Boundary terms in a cluster bound for the site-dependent Hubbard model on a two-dimensional net with four-rings and six sites per cell at n = 2/3

Spin-½ electrons move on an infinite two-dimensional lattice with sites A, B, C, D, E and F in each cell. Each cell's bonds, with the far end's cell offset in brackets, are of five types:
  α: A–B, D–E
  β: A–C, E–C(1,1)
  γ: B–F, D–F
  δ: C–F, F–C(1,1)
  ζ: F–C(1,0), F–C(0,1)
Coordination numbers are 2 for A, B, D and E, and 6 for C and F.

  H = −Σ_bonds t T_ij + Σ_sites U d_i,

with T_ij = Σ_σ (c†_iσ c_jσ + h.c.), n_i = n_i↑ + n_i↓ and d_i = n_i↑ n_i↓. Here t = 1; U = 12 on A, E and F; U = −4 on B, C and D. There are n = 2/3 electrons per site, or 4 per cell, and e is the ground-state energy per site.

Take the clusters I = A00 B00 C00 F00 and II = F00 C01 F01 C11, with sites numbered 1 to 4 in that order. Sites are named by position, so B10 is site B of cell (1,0). Which equalities between the means of equivalent operators raise their lower bound on e most, starting from equal weights?

Bounds are rounded outwards (lower ones down, upper ones up). Gaps and percentages come from the printed numbers.

Averaging a ground state over the lattice's symmetries keeps its energy and gives equivalent terms equal means. The equivalent sites are A ~ E and B ~ D. So if a cluster operator h has the same total coefficient, for each type of term, as one cell of H − μ Σ n_i, then 6e − 4μ = ⟨h⟩, which is at least the lowest level λ of h over all sectors of particle number and Sᶻ. Each bound has its own best μ, and a cluster's means refer to a mixture of the lowest states of h with the right density. Cluster I has the bonds α 12, β 13, γ 24, δ 34. Cluster II has the bonds δ 14 23, ζ 12 34. Equal weights on all their symmetric copies give
  h on I = −2(T_12 + T_13 + T_24) − (2/3) T_34 + 24 d_1 − 8 d_2 − (4/3) d_3 + 4 d_4 − μ[2(n_1 + n_2) + (1/3)(n_3 + n_4)],
  h on II = −(2/3)(T_14 + T_23) − (T_12 + T_34) − (4/3)(d_2 + d_4) + 4(d_1 + d_3) − μ[(1/3)(n_1 + n_2 + n_3 + n_4)],
and, adding the two λ, e ≥ −2.2421 at μ ≈ −2.31. The largest sector has 36 states. Some of the means that should agree are (uncertified)
  d_3 in I 0.435, d_2 in II 0.699;
  d_4 in I 0.029, d_1 in II 0.012;
  T_34 in I 0.908, T_14 in II 0.546;
  n_3 in I 1.159, n_2 in II 1.672;
  n_4 in I 0.389, n_1 in II 0.328.

Upper bounds come from trial states. Uncorrelated sites, filled at random so as to minimize just the on-site terms, have energy −4/3. A Hartree–Fock state (densities that differ by up to 1.86 on equivalent sites) gives e ≤ −1.8197. Separate strips holding 9/10 of the bonds, in matrix-product states of bond dimension 50, give e ≤ −1.7988. A gap is the distance from a lower bound to −1.8197, relative to the energy −4/3 + 1.8197 ≈ 0.4864 gained over the uncorrelated sites.

If operators O₁ and O₂ are equivalent in the lattice, a multiple of O₁ − O₂ may be added to h, and the best one forces ⟨O₁⟩ = ⟨O₂⟩. Below, operators are averaged over the permutations generated by (1 3)(2 4) in II. We write S_i for the spin at i, X_ij = Σ_σ (c†_iσ c_jσ + h.c.) n_i,−σ and Y_ij = Σ_σ (c†_iσ c_jσ + h.c.)(n_i,−σ − n_j,−σ)². For the five types of operator whose means disagree most, among simple ones on up to three orbitals, imposing just the most violated relation gives
  n_2 in II − n_3 in I, with mean 0.513: e ≥ −2.2377;
  T_34 in I − T_14 in II, with mean 0.362: e ≥ −2.2357;
  Y_34 in I − Y_14 in II, with mean 0.267: e ≥ −2.2357;
  d_2 in II − d_3 in I, with mean 0.264: e ≥ −2.2379;
  n_1 n_4 in II − n_3 n_4 in I, with mean 0.187: e ≥ −2.2384.
Each step below makes such trials and keeps the best, reoptimizing all coefficients. An arrow is a translation, and ~ another symmetry.
step | O₁ | O₂ | their sites | ⟨O₁⟩, ⟨O₂⟩ before | both after | lower bound | its rise as a share of the starting gap
1 | T_34 in I | T_14 in II | C00 F00 ~ F00 C11 | 0.908, 0.546 | 0.744 | −2.2357 | 1.5%
2 | Y_34 in I | Y_14 in II | C00 F00 ~ F00 C11 | 0.549, 0.467 | 0.521 | −2.2345 | 0.3%
3 | X_23 in II | X_34 in I | C01 F01 → C00 F00 | 0.503, 0.407 | 0.462 | −2.2301 | 1.0%
4 | n_3 d_4 in I | n_2 d_3 in II | C00 F00 → C01 F01 | 0.028, 0.009 | 0.014 | −2.2282 | 0.4%
5 | S_1·S_4 in II | S_3·S_4 in I | F00 C11 ~ C00 F00 | −0.060, −0.077 | −0.066 | −2.2272 | 0.2%
6 | n_1 n_4 in II | n_3 n_4 in I | F00 C11 ~ C00 F00 | 0.350, 0.292 | 0.320 | −2.2263 | 0.2%
7 | d_3 in I | d_2 in II | C00 → C01 | 0.513, 0.459 | 0.486 | −2.2252 | 0.3%
8 | n_2 in II | n_3 in I | C01 → C00 | 1.259, 1.226 | 1.276 | −2.2242 | 0.2%
9 | X_43 in I | X_14 in II | F00 C00 ~ F00 C11 | 0.099, 0.086 | 0.091 | −2.2241 | 0.02%

At step 3 the largest mismatch, 0.224 between n_2 in II and n_3 in I, would have gained 0.0021, against 0.0044 for the one kept. Steps 2, 3, 4, 5, 6 and 9 bring in operators that h did not contain. Rounded to three decimals, the final certificate, at μ = −2.343, adds to h
  −0.059(T_34 in I − T_14 in II) + 0.466(Y_34 in I − Y_14 in II) + 0.445(X_23 in II − X_34 in I) + 1.927(n_3 d_4 in I − n_2 d_3 in II) + 1.476(S_1·S_4 in II − S_3·S_4 in I) + 0.177(n_1 n_4 in II − n_3 n_4 in I) + 0.78(d_3 in I − d_2 in II) + 0.317(n_2 in II − n_3 in I) + 0.171(X_43 in I − X_14 in II).
With 0, 1, 2, … electrons the lowest levels are about 0.00, −1.16, −2.095, −2.094, −2.094, −0.34, 5.87, 14.87, 43.83 on I; 0.00, −0.78, −1.877, −1.42, −1.878, −0.67, 1.38, 4.81, 8.29 on II. The proved minima give e ≥ [−2.0951 − 1.8778 − 2.343 × 4]/6 ≥ −2.2242. A separate certificate, not shown, has less rounded coefficients, and its own minima over all particle numbers give −2.2241.

Optimizing the weights of H's terms imposes 5 relations and gives −2.2318. Whole families, with P_ij = c†_i↑ c†_i↓ c_j↓ c_j↑ + h.c., add to that:
family | more relations | lower bound | share of that gap closed
+ S_i·S_j | 1 | −2.2252 | 1.6%
+ Y_ij | 1 | −2.2296 | 0.5%
+ n_i d_j | 2 | −2.2301 | 0.4%
+ d_i d_j | 1 | −2.2315 | 0.1%
+ the families on up to two orbitals together | 9 | −2.2240 | 1.9%
The single families' largest mismatches at the optimized weights are S_1·S_4 in II −0.054 against S_3·S_4 in I −0.092; Y_34 in I 0.547 against Y_14 in II 0.490; n_1 d_4 in II 0.120 against n_4 d_3 in I 0.102; d_3 d_4 in I 0.007 against d_1 d_4 in II 0.005.
The families n_i n_j, X_ij and P_ij, with four relations in all, gain next to nothing alone and have no row. The last row took 0.1 s from a warm start, and the nine chosen relations reach 99.4% of its gain over their starting point.

The gap 0.4043 of the best bound splits among the terms of H by the difference of their uncertified means:
term | coefficient per site | mean in the bound | in the best trial state | part of the gap
d_i on A and E | 4 | 0.0019 | 0.0029 | 0.004
d_i on B and D | −4/3 | 0.3712 | 0.4401 | −0.092
d_i on C | −2/3 | 0.5011 | 0.7050 | −0.136
d_i on F | 2 | 0.0156 | 0.0112 | −0.009
T_ij on α bonds | −1/3 | 0.6030 | 0.3855 | 0.073
T_ij on β bonds | −1/3 | 0.8942 | 0.6786 | 0.072
T_ij on γ bonds | −1/3 | 0.9889 | 0.3464 | 0.214
T_ij on δ bonds | −1/3 | 0.7575 | 0.4872 | 0.090
T_ij on ζ bonds | −1/3 | 1.0571 | 0.4933 | 0.188

Result: −2.2240 ≤ e ≤ −1.8197, a gap of 83%. The lower bound comes from adding the families on up to two orbitals together, by a separate certificate that is not shown.